Two-dimensional H₂⁺ at a bond length of 0.8: finding a lower bound with a short, complete proof

An electron moves in the xz plane around two fixed nuclei on the z axis: A, of charge 1, at z = −0.4, and B, of charge 1, at z = 0.4. Its distances are a from A and b from B. E is the ground-state energy. In atomic units, without the constant Coulomb energy between A and B,
  H = −∇²/2 + V, with V = −1/a − 1/b.
A large variational calculation gives E ≈ −3.93042 (computed), and the continuum starts at 0. The task is to prove a lower bound without a basis set.

The configurations are |a − b| ≤ 0.8 ≤ a + b. Let c = (a² + b² − 0.64)/(2ab), the cosine of the angle between the directions to A and B. The lowest state is unique and has no nodes, so it is a function of a and b that is symmetric in a and b. With Δ = ∇²,
  |∇a|² = 1, |∇b|² = 1, ∇a·∇b = c, Δa = 1/a, Δb = 1/b.

The local energy of φ = exp(−S) is
  W = Hφ/φ = V + ΔS/2 − |∇S|²/2.
For any state ψ of this form, integration by parts gives ⟨ψ|H − W|ψ⟩ = ∫|∇ψ − ψ∇φ/φ|²/2 ≥ 0, so E ≥ inf W (Barta's inequality). Here S must be finite inside the region. It may have cusps, but no kink across a line, which would add a delta function to W. To be checked by hand, the proof must be short, so allow at most 20 terms in the numerator of W minus a constant, as one fraction in a and b. Limits are for ε → 0⁺. Proved bounds are rounded outwards.

A beam search adds simple terms to S one at a time, within that limit, with constants sized from the variational calculation. At each step it keeps up to three forms of S, judged by their gap to the computed E and the length of the numerator, and in all it tries about 13. The steps below retrace the winning form, and show in hindsight that all but the last fall short of the final bound. Each new term is compared with others that are picked afterwards, from those that do clearly worse, or from the best few of those that are too long for the search.

Start with S = α(a + b), for which
  W = (α − 2)/(2a) + (α − 2)/(2b) − α² − α²c.
A search over simple configurations finds a few that bound inf W from above.
  At a = 0.8 + ε, b = ε (at B), εW tends to C₁ = α/2 − 1, which must not be negative.
  At a = 1, b = 0.2 (on the axis, on the side of B), W is W₁ = −2α² + 3α − 6.
So inf W ≤ W₁ + 6C₁ = −2α² + 6α − 12 = −15/2 − (2α − 3)²/2. Whatever the coefficients, that is at most −7.5.

Some candidates for a term βf, with all the coefficients optimized (computed):
  f | terms in the numerator | best β | inf W
  ab/(a + b) | 20 | 2.1 | −5.0
  a² + b² | 12 | no gain (meaning under about 1% of what is left to gain)
  ab/(1 + ab) | 32 | 2.0 | −5.0
  ln(0.3 + ab) | 20 | 0.69 | −5.1
  (a − b)⁴ | 27 | −0.30 | −5.2
  (a − b)² | 11 | −0.48 | −4.1
The winning form has f = (a − b)², for which Δf = 8 − 2a/b − 2b/a − 4c, so that S = α(a + b) + β(a − b)².
The optimum has α ≈ 1.32 and β ≈ −0.477. To leave room to round the coefficients, aim for E ≥ −4.17.

Round the coefficients to fractions one at a time, optimizing the rest again. Repeat with larger denominators, and keep the shortest proof found. With S = 4(a + b)/3 − 7(a − b)²/15,
  ∂S/∂a = 4/3 − 14(a − b)/15
  ∂S/∂b = 4/3 + 14(a − b)/15
  ΔS = 4/(3a) + 4/(3b) − 56/15 + 14a/(15b) + 14b/(15a) + 28c/15
Multiply W + 4.17 by D = 22500ab, which is positive, one part at a time:
  D(V + 4.17) = −22500a − 22500b + 93825ab
  DΔS/2 = −6720 + 15000a + 15000b + 21000a² − 42000ab + 21000b²
  D|∇S|²/2 = 200ab(10 − 7a + 7b)² + 8(10 + 7a − 7b)(10 − 7a + 7b)(−16 + 25a² + 25b²) + 200ab(10 + 7a − 7b)²
    = −12800 + 26272a² + 27456ab + 26272b² − 9800a⁴ + 39200a³b − 58800a²b² + 39200ab³ − 9800b⁴
  N = D(W + 4.17) = 6080 − 7500a − 7500b − 5272a² + 24369ab − 5272b² + 9800a⁴ − 39200a³b + 58800a²b² − 39200ab³ + 9800b⁴
W is lowest near a = 0.89, b = 0.22, so try simple squares, including some that are small there, along with factors that can't be negative in any configuration, and choose among them by linear programming:
  N = 154(3 − 7a² + 14ab − 7b²)² + 60(6 − 5a − 5b)² + 1950(1 − a − b)² + 1127(1 − 2a² + 4ab − 2b²)²/2 + 41/2 + 25ab
In the final forms, every term is a product of squares and of factors that are nonnegative in the allowed ranges, so W ≥ −4.17 everywhere, and E ≥ −4.17.